Choosing operators to bound an observable: 3 electrons in 3 orbitals of the radical C#CC1=C[CH]1

The radical C₅H₃ (SMILES C#CC1=C[CH]1, with its heavy atoms numbered from the left). Bond lengths in Å: C2–C3 1.34. We keep 3 electrons in 3 localized ROHF/6-31G orbitals of the doublet, and freeze the other 30. Filled in the mean field: 1 = σ(C2–C3). Half filled: 2 = p(C1) − p(C3). Empty: 3 = σ*(C2–C3).

Let a_p and b_p remove an up and a down electron from orbital p, and E_pq = a_p†a_q + b_p†b_q. Then H = Σ h_pq E_pq + ½ Σ (pq|rs) (E_pq E_rs − δ_qr E_ps) is defined by these rounded integrals, with h_pq = h_qp and (pq|rs) = (qp|rs) = (rs|pq). Any others are set to zero. That can drop small repulsion integrals, apart from their mean field, which we add to h. With that and the rounding, this H is only a model of the active space. Energies are in millihartree.
h11 = −2054, h22 = −1052, h33 = −731, h12 = −7, h13 = 50, h23 = 26
(11|11) = 741, (11|22) = 419, (11|33) = 703, (22|22) = 392, (22|33) = 425, (33|33) = 720
(12|12) = 39, (13|13) = 150, (23|23) = 24
(11|12) = −11, (11|13) = −3, (11|23) = −20, (22|12) = 18, (22|13) = −57, (22|23) = −6, (33|12) = −16, (33|13) = −6, (33|23) = −13
(12|13) = −13, (12|23) = −19, (13|23) = −17

E₀ is the lowest energy of this finite-basis H for 3 electrons with total spin 1/2. ⟨H⟩ is linear in the moments γ_pq = ⟨E_pq⟩ and Γ(pq|rs) = ⟨E_pq E_rs⟩ − δ_qr γ_ps, the spin-free one- and two-electron reduced density matrices (RDMs). As H is real, we can take the state to be real, with γ_pq = γ_qp and Γ(pq|rs) = Γ(rs|pq) = Γ(qp|sr). Minimizing ⟨H⟩ over all values of the moments that meet a chosen set of necessary conditions is a semidefinite program, and gives a lower bound (the variational 2-RDM method, or bootstrap).

Our operators are the excitations E_pq, the triplet excitations M_pq = √6 b_p†a_q, the singlet pairs S_pq = b_q a_p + b_p a_q, the triplet pairs T_pq = √6 a_q a_p, the hole pairs S† and T†, and c_p = √2 a_p and c†. The square roots only clear fractions. Averaging a state over all directions of its spin leaves γ and Γ unchanged, so we always do so, for trial states too. Then γ and Γ determine the averages of our operators' products. Normal ordering gives
⟨E_pq†E_rs⟩ = δ_pr γ_qs + Γ(qp|rs)
⟨S_pq†S_rs⟩ = Γ(pr|qs) + Γ(ps|qr)
For holes, add 2δ_pq w_rs + 2δ_rs w_pq − δ_ps w_rq − δ_rq w_ps to each Γ(pq|rs), where w = δ − γ.

The N-representability conditions that we impose are:
- Sum rules, two for the number of electrons and one for the total spin: Σ γ_pp = 3, Σ_r Γ(pq|rr) = 2γ_pq and Σ Γ(pq|qp) = 0.
- Box bounds: 0 ≤ γ_pp ≤ 2, 0 ≤ Γ(pp|qq) ≤ 4, and any other γ is within ±1 and Γ within ±2.
- ⟨A†A⟩ ≥ 0 for each single operator A above.
- The square O†O has ⟨O†O⟩ ≥ 0 for every real combination O of the operators in a chosen basis, so that their moment matrix ⟨A†B⟩ is positive semidefinite. It has a block for each type of operator, and the constant 1 counts as type E. Complete blocks give the P (S, T), Q (S†, T†) and G (E, M) conditions.

This H is small enough to diagonalize, so we do that first. To make a trial state, we take the main kets of the exact lowest state, and optimize and round their amplitudes. This trial state, which we don't normalize, gives an upper bound. In its kets, pq creates the singlet pair a_p†b_q† + a_q†b_p†, pp creates a_p†b_p†, and a lone p creates a_p†.
ψ = 500|11 2⟩ − 28|33 2⟩ − 8|23 1⟩ − 4|13 2⟩ − 4|33 1⟩ − 3|22 3⟩
Its energy is U ≈ −3629.199, and its correlation energy, counted from its first ket, is 9.2. The orbitals hold 1.99, 1.00 and 0.01 electrons. By the gap we mean U minus the lower bound, and by a gain or loss a rise or fall of the lower bound. We also solve with complete blocks beforehand, and use that bound and E₀ to judge our progress and decide when to stop.

We want to bound X = γ22 in the lowest state with this number and spin. It is the number of electrons in orbital 2, and is 0.99997 in ψ. That lowest state has ⟨H⟩ ≤ U, so we add that to the conditions, and find the least and the greatest X that they allow. We start from the 23 operators that come nearest to annihilating ψ, add 2 by a greedy search for the energy's bound, and drop 10 that add little to it. That gives this basis:
Block M: all but M21 and M32
Block S: all but S11 and S12
Block S†: all but S23† and S33†

We first find the interval that complete blocks allow, so that we can stop if ours gets nearly as narrow. At each step we look for single operators or groups of up to three that would rule out the solution at either end, and shortlist them by cheap estimates that use ψ. We try each candidate by solving for both ends again, and keep the one that narrows the interval most per operator. Those that we show or work through are picked afterwards: the winner, the best for each end and for the energy, and a sample that favours the better ones. We give each with the lowest eigenvalue that its block would have at each end's solution, and with what it would gain for the energy's own lower bound. The ends are rounded outwards, and their rises and falls follow from the rounded ends. Choices are made before rounding, and ties or very near ties are broken arbitrarily. Gains, losses and computed bounds follow from the rounded gaps, so a very small gain or loss shows as zero. Moments, matrix entries, weights and other diagnostics are each rounded from unrounded values, so they can disagree in the last digits, or show as zero when small. Numbers are computed in floating point unless they are called proved. Proved bounds are also rounded outwards, and the proof rounds U up. By the minimizer we mean the optimal moments, taken near their analytic centre if they aren't unique.

Step 1. Now 0.99520 ≤ X ≤ 1.00471, and the gap is 1.712. We try 14 candidates, and show 8.
The solution with the greatest X has γ12 = 0.04 (0.00 in ψ; coefficient −14 in ⟨H⟩, counting every term with this moment) and Γ(12|13) = 0.08 (0.01 in ψ; coefficient −26 in ⟨H⟩). For A = S11†, B = S12† and C = S23†,
⟨A†A⟩ = 4 − 4γ11 + 2Γ(11|11) = 0.017
⟨A†B⟩ = −2γ12 + 2Γ(11|12) = −0.006, ⟨B†B⟩ = 2 − γ11 − γ22 + Γ(11|22) + Γ(12|21) = 0.005
⟨A†C⟩ = 2Γ(12|13) = 0.152, ⟨B†C⟩ = −γ13 + Γ(12|23) + Γ(13|22) = 0.07, ⟨C†C⟩ = 2 − γ22 − γ33 + Γ(22|33) + Γ(23|32) = 0.99
So O = A + 0.8B − 0.2C has ⟨O†O⟩ = −0.033, against 0.041 in ψ.
add | eigenvalue at the least X | at the greatest | rise of the least X | fall of the greatest | gain for the energy
E11, E12, E32 | −0.0048 | 0.0042 | 0.00026 | 0.00000 | 0.008
E12, E32 | −0.0037 | 0.0059 | 0.00019 | 0.00000 | 0.000
E13, E21, E23 | 0.0057 | −0.0072 | 0.00000 | 0.00064 | 0.005
M21 | −0.0040 | −0.023 | 0.00046 | 0.00222 | 0.341
M32 | −0.036 | −0.013 | 0.00286 | 0.00122 | 0.612
S11 | −0.00037 | −0.010 | 0.00012 | 0.00167 | 0.193
S23† | −0.015 | −0.028 | 0.00172 | 0.00239 | 0.745
T12, T13, T23 | −0.0020 | −0.010 | 0.00001 | 0.00047 | 0.066
We keep S23†, which puts a singlet pair into p(C1) − p(C3) and σ*(C2–C3).

Step 2. Now 0.99692 ≤ X ≤ 1.00232, and the gap is 0.967. We try 12 candidates, and show 10.
The solution with the greatest X has Γ(12|13) = 0.042 (0.01 in ψ; coefficient −26 in ⟨H⟩), Γ(13|13) = −0.119 (−0.112 in ψ; coefficient 150 in ⟨H⟩), γ11 = 1.99, γ33 = 0.0077, Γ(12|21) = −0.99, Γ(12|31) = 0.00 and Γ(13|31) = 0.0000. For O = E13 + 0.06 E31 − 0.04 E21,
⟨O†O⟩ = [γ33 + Γ(13|31)] + 0.0036[γ11 + Γ(13|31)] + 0.0016[γ11 + Γ(12|21)] + 0.12Γ(13|13) − 0.08Γ(12|13) − 0.0048Γ(12|31) = 0.00770 + 0.00716 + 0.00160 − 0.01428 − 0.00336 + 0.00000 = −0.00118, against 0.0012 in ψ.
add | at the least | at the greatest | rise | fall | energy
E12, E13, E32 | −0.0025 | 0.0057 | 0.00017 | 0.00000 | 0.000
E13, E21, E31 | −0.00016 | −0.0012 | 0.00000 | 0.00010 | 0.008
E13, E31, E32 | −0.0052 | −0.00022 | 0.00096 | 0.00002 | 0.056
M21 | −0.0013 | −0.0065 | 0.00034 | 0.00085 | 0.201
M32 | −0.016 | −0.0023 | 0.00199 | 0.00049 | 0.424
S11 | −0.000066 | −0.0034 | 0.00000 | 0.00065 | 0.095
S11, S12 | −0.020 | −0.0066 | 0.00118 | 0.00084 | 0.253
S33† | −0.013 | −0.0053 | 0.00126 | 0.00031 | 0.126
T13, T23 | 0.0002 | −0.0015 | 0.00000 | 0.00010 | 0.000
T12†, T13†, T23† | −0.00033 | 0.0022 | 0.00000 | 0.00000 | 0.000
We keep M32, which moves an electron from p(C1) − p(C3) to σ*(C2–C3) and flips its spin.

Step 3. Now 0.99891 ≤ X ≤ 1.00183, and the gap is 0.543. We try 9 candidates, and show 6.
The solution with the greatest X has Γ(12|13) = 0.051 (0.01 in ψ; coefficient −26 in ⟨H⟩), γ11 = 1.99, γ33 = 0.0073, Γ(12|21) = −0.99, Γ(12|31) = 0.00, Γ(13|13) = −0.115 and Γ(13|31) = 0. For O = E13 + 0.06 E31 − 0.05 E21,
⟨O†O⟩ = [γ33 + Γ(13|31)] + 0.0036[γ11 + Γ(13|31)] + 0.0025[γ11 + Γ(12|21)] + 0.12Γ(13|13) − 0.1Γ(12|13) − 0.006Γ(12|31) = 0.00730 + 0.00716 + 0.00250 − 0.01380 − 0.00510 + 0.00000 = −0.00194, against 0.0020 in ψ.
add | at the least | at the greatest | rise | fall | energy
E13, E21, E31 | 0.0003 | −0.0019 | 0.00000 | 0.00041 | 0.003
M21 | −0.0018 | −0.0079 | 0.00040 | 0.00125 | 0.267
S11 | −0.00013 | −0.0061 | 0.00001 | 0.00046 | 0.021
S11, S12 | −0.00072 | −0.0062 | 0.00003 | 0.00054 | 0.031
T12, T13 | 0.0028 | −0.000035 | 0.00000 | 0.00001 | 0.000
T12, T13, T23 | 0.0028 | −0.000050 | 0.00000 | 0.00001 | 0.000
We keep M21, which moves an electron from σ(C2–C3) to p(C1) − p(C3) and flips its spin.

Step 4. Now 0.999318 ≤ X ≤ 1.000573, and the gap is 0.276. We try 9 candidates, and show 6.
The solution with the least X has Γ(12|12) = −0.0030 (0.0000 in ψ; coefficient 39 in ⟨H⟩). For A = S11†, B = S22† and C = S33†,
⟨A†A⟩ = 4 − 4γ11 + 2Γ(11|11) = 0.0145
⟨A†B⟩ = 2Γ(12|12) = −0.0060, ⟨B†B⟩ = 4 − 4γ22 + 2Γ(22|22) = 0.003
⟨A†C⟩ = 2Γ(13|13) = −0.229, ⟨B†C⟩ = 2Γ(23|23) = −0.001, ⟨C†C⟩ = 4 − 4γ33 + 2Γ(33|33) = 3.98
So O = A + 0.9B + 0.06C has ⟨O†O⟩ = −0.0071, against 0.00041 in ψ.
add | at the least | at the greatest | rise | fall | energy
E12, E13, E32 | −0.00020 | 0.0017 | 0.000004 | 0.000000 | 0.000
E13, E23, E31 | −0.00011 | 0.0007 | 0.000004 | 0.000000 | 0.000
S11 | −0.00090 | −0.0036 | 0.000021 | 0.000061 | 0.005
S33† | −0.0043 | −0.0013 | 0.000087 | 0.000040 | 0.013
T13, T23 | 0.0017 | −0.00022 | 0.000000 | 0.000018 | 0.000
T12†, T13† | −0.00010 | 0.0017 | 0.000012 | 0.000000 | 0.001
We keep S33†, which puts a singlet pair into σ*(C2–C3).

Step 5. Now 0.999405 ≤ X ≤ 1.000533, and the gap is 0.263. We try 5 candidates.
The solution with the greatest X has Γ(23|23) = −0.0024 (0.0000 in ψ; coefficient 24 in ⟨H⟩), Γ(11|11) = 1.99, Γ(12|12) = 0.000, Γ(13|13) = −0.114, Γ(22|22) = 0.0011 and Γ(33|33) = 0.0072. For O = S33 + 0.9 S22 + 0.06 S11,
⟨O†O⟩ = 2Γ(33|33) + 1.62Γ(22|22) + 0.0072Γ(11|11) + 3.6Γ(23|23) + 0.24Γ(13|13) + 0.216Γ(12|12) = 0.0144 + 0.0018 + 0.0143 − 0.0086 − 0.0274 + 0.0000 = −0.0055, against 0.00044 in ψ.
add | at the least | at the greatest | rise | fall | energy
S11 | −0.00058 | −0.0030 | 0.000017 | 0.000046 | 0.003
S12 | −0.000030 | −0.00026 | 0.000002 | 0.000003 | 0.001
T12, T13 | 0.0008 | −0.000010 | 0.000000 | 0.000000 | 0.000
T13, T23 | 0.0018 | −0.00016 | 0.000000 | 0.000013 | 0.000
T12†, T13† | −0.00011 | 0.0015 | 0.000016 | 0.000000 | 0.000
We keep S11, which takes a singlet pair from σ(C2–C3).

We have added 5 operators. We stop here, because little is left to gain in this way. A greedy search for the energy's bound, in which we allow larger groups, would have added M21, M32, S23† and S33† instead. It takes one more step, which we undo because it gains less per operator than this search's threshold for a last step, about 1.4% of the gap. For X the threshold was 0.4% of the interval's width, so the comparison isn't on equal terms.
basis | least X | greatest X | energy's gap
chosen for X | 0.99942 | 1.00049 | 0.260
chosen for the energy | 0.99940 | 1.00054 | 0.263
complete | 0.99944 | 1.00047 | 0.258

For a proof, we bound H + fX from below with our basis, where 1/|f| is about the multiplier of the energy condition at each end. The certificates, rounded to rational numbers and verified in exact arithmetic, prove that in every state with this number and spin:
⟨H⟩ + 630X ≥ −2999.564, so ⟨H⟩ ≤ −3629.199 gives X ≥ 0.99942.
⟨H⟩ − 600X ≥ −4229.492, so ⟨H⟩ ≤ −3629.199 gives X ≤ 1.00049.
So we have proved 0.99942 ≤ X ≤ 1.00049 in the lowest state of this H with this number and spin. The exact state from our earlier diagonalization has X ≈ 0.99996.